Sharing out the kinetic energy in H₆⁵⁺ as a piece of the face-centred cubic lattice

Nuclei 1–6, each of charge 1, are fixed at (0,0,1), (1,1,1), (2,1,0), (2,1,2), (3,1,1) and (4,2,1), in units of 1.2/√2. An electron in ℝ³, at distances r₁, …, r₆ from them, has H = −½Δ − 1/r₁ − … − 1/r₆ in atomic units. How well do fragments of fewer than 6 nuclei bound its ground energy E from below?

Bounds are rounded outwards (lower ones down, upper ones up). Gaps, and the percentages of them closed, come from the printed bounds.

The point group C₂h makes the sites within {1,6}, {2,5} and {3,4} equivalent. The distances are
site | to 1 | to 2 | to 3 | to 4 | to 5 | to 6
1 | 0 | 1.2 | 2.08 | 2.08 | 2.68 | 3.79
2 | 1.2 | 0 | 1.2 | 1.2 | 1.70 | 2.68
3 | 2.08 | 1.2 | 0 | 1.70 | 1.2 | 2.08

If H is an average of Hamiltonians with charges on fewer sites, E is at least the average of their ground energies, since H's ground state is a trial state for each of these fragments. If each fragment's weight is shared among its images under C₂h, it's enough to match the total charges 2 on {1,6}, 2 on {2,5} and 2 on {3,4}. Single atoms do best with charge 6 each and the weights 1/3, 1/3 and 1/3, which gives E ≥ −18. For more sites, a search with linear programs picks weights, and charges in steps of 0.5. Beyond pairs it skips some sets of sites, favouring the most spread out. Pairs are certified in spheroidal coordinates, larger fragments by Birman–Schwinger.

With nearest-neighbour pairs:
−½Δ − 4/r₁ − 2/r₂ (sites 1.2 apart) ≥ −9.691, weight 1/2
−½Δ − 2/r₂ − 4/r₃ (sites 1.2 apart) ≥ −9.691, weight 1/2
The charges add up: (1/2)(4) = 2 on {1,6}; (1/2)(2) + (1/2)(2) = 2 on {2,5}; (1/2)(4) = 2 on {3,4}. So E ≥ −(1/2)(9.691) − (1/2)(9.691) ≥ −9.691.

With all pairs:
−½Δ − 3/r₁ − 3/r₅ (sites 2.68 apart) ≥ −5.641, weight 2/3
−½Δ − 3/r₃ − 3/r₄ (sites 1.70 apart) ≥ −6.475, weight 1/3
The charges add up: (2/3)(3) = 2 on {1,6}; (2/3)(3) = 2 on {2,5}; (1/3)(6) = 2 on {3,4}. So E ≥ −(2/3)(5.641) − (1/3)(6.475) ≥ −5.919.

With triples:
−½Δ − 1.5/r₁ − 1.5/r₂ − 2/r₅ (sites 1.2, 2.68, 1.70 apart) ≥ −3.744, weight 4/25
−½Δ − 2/r₁ − 2/r₂ − 2.5/r₅ ≥ −5.413, weight 8/25
−½Δ − 2/r₁ − 2/r₃ − 2/r₄ (sites 2.08, 2.08, 1.70 apart) ≥ −4.515, weight 12/25
−½Δ − 2/r₁ − 2/r₃ − 2/r₆ (sites 2.08, 3.79, 2.08 apart) ≥ −4.006, weight 1/25
The charges add up: (4/25)(1.5) + (8/25)(2) + (12/25)(2) + (1/25)(4) = 2 on {1,6}; (4/25)(3.5) + (8/25)(4.5) = 2 on {2,5}; (12/25)(4) + (1/25)(2) = 2 on {3,4}. So E ≥ −(4/25)(3.744) − (8/25)(5.413) − (12/25)(4.515) − (1/25)(4.006) ≥ −4.659.

With quadruples:
−½Δ − 1.5/r₁ − 1.5/r₂ − 1.5/r₅ − 1.5/r₆ (sites 1.2, 2.68, 3.79, 1.70, 2.68, 1.2 apart) ≥ −4.016, weight 4/15
−½Δ − 2/r₁ − 1.5/r₃ − 1.5/r₄ − 1.5/r₅ (sites 2.08, 2.08, 2.68, 1.70, 1.2, 1.2 apart) ≥ −4.792, weight 2/5
−½Δ − 1.5/r₁ − 1.5/r₃ − 1.5/r₄ − 1.5/r₆ (sites 2.08, 2.08, 3.79, 1.70, 2.08, 2.08 apart) ≥ −3.772, weight 2/15
−½Δ − 1.5/r₂ − 1/r₃ − 1/r₄ − 1.5/r₅ (sites 1.2, 1.2, 1.70, 1.70, 1.2, 1.2 apart) ≥ −4.126, weight 1/5
The charges add up: (4/15)(3) + (2/5)(2) + (2/15)(3) = 2 on {1,6}; (4/15)(3) + (2/5)(1.5) + (1/5)(3) = 2 on {2,5}; (2/5)(3) + (2/15)(3) + (1/5)(2) = 2 on {3,4}. So E ≥ −(4/15)(4.016) − (2/5)(4.792) − (2/15)(3.772) − (1/5)(4.126) ≥ −4.316.

All 6 nuclei together, with 12 Sturmian shells each, give −4.1186 ≤ E ≤ −4.1143 in 1.7 s. Gaps are measured from −4.1143.
fragments | site sets tried | lower | gap/(−E) | previous gap closed | added time
atoms | 3 | −18 | 337% | – | –
nearest-neighbour pairs | 2 | −9.691 | 136% | 60% | 0.1 s
all pairs | 7 | −5.919 | 44% | 68% | 0.2 s
triples | 7 | −4.659 | 13% | 70% | 19 s
quadruples | 7 | −4.316 | 4.9% | 63% | 19 s

By weight, the chosen pairs are 2.35 apart, against 1.87 over all 15 pairs. Searching again without one pair and its equivalents takes −5.919 to −6.181 for {3,4} and −6.081 for {1,5}. The pair bound lets each fragment choose its own state, with these uncertified moments:
state | ⟨−½Δ⟩ | ⟨1/r⟩ at 1,6 | ⟨1/r⟩ at 2,5 | ⟨1/r⟩ at 3,4
{1,5}, charges 3, 3 | 4.38 | 1.67 | 1.67 | –
{3,4}, charges 3, 3 | 3.99 | – | – | 1.74
all 6 | 1.1 | 0.555 | 1.05 | 1.00
On average they pay 4.25 of kinetic energy for 10.2 of attraction, where the real state pays 1.1 for 5.2.

The nuclei repel by at least 9.111, so the −5.919 from all pairs, unlike the atoms' bound, puts this geometry above −0.5, the energy of hydrogen and 5 distant bare nuclei.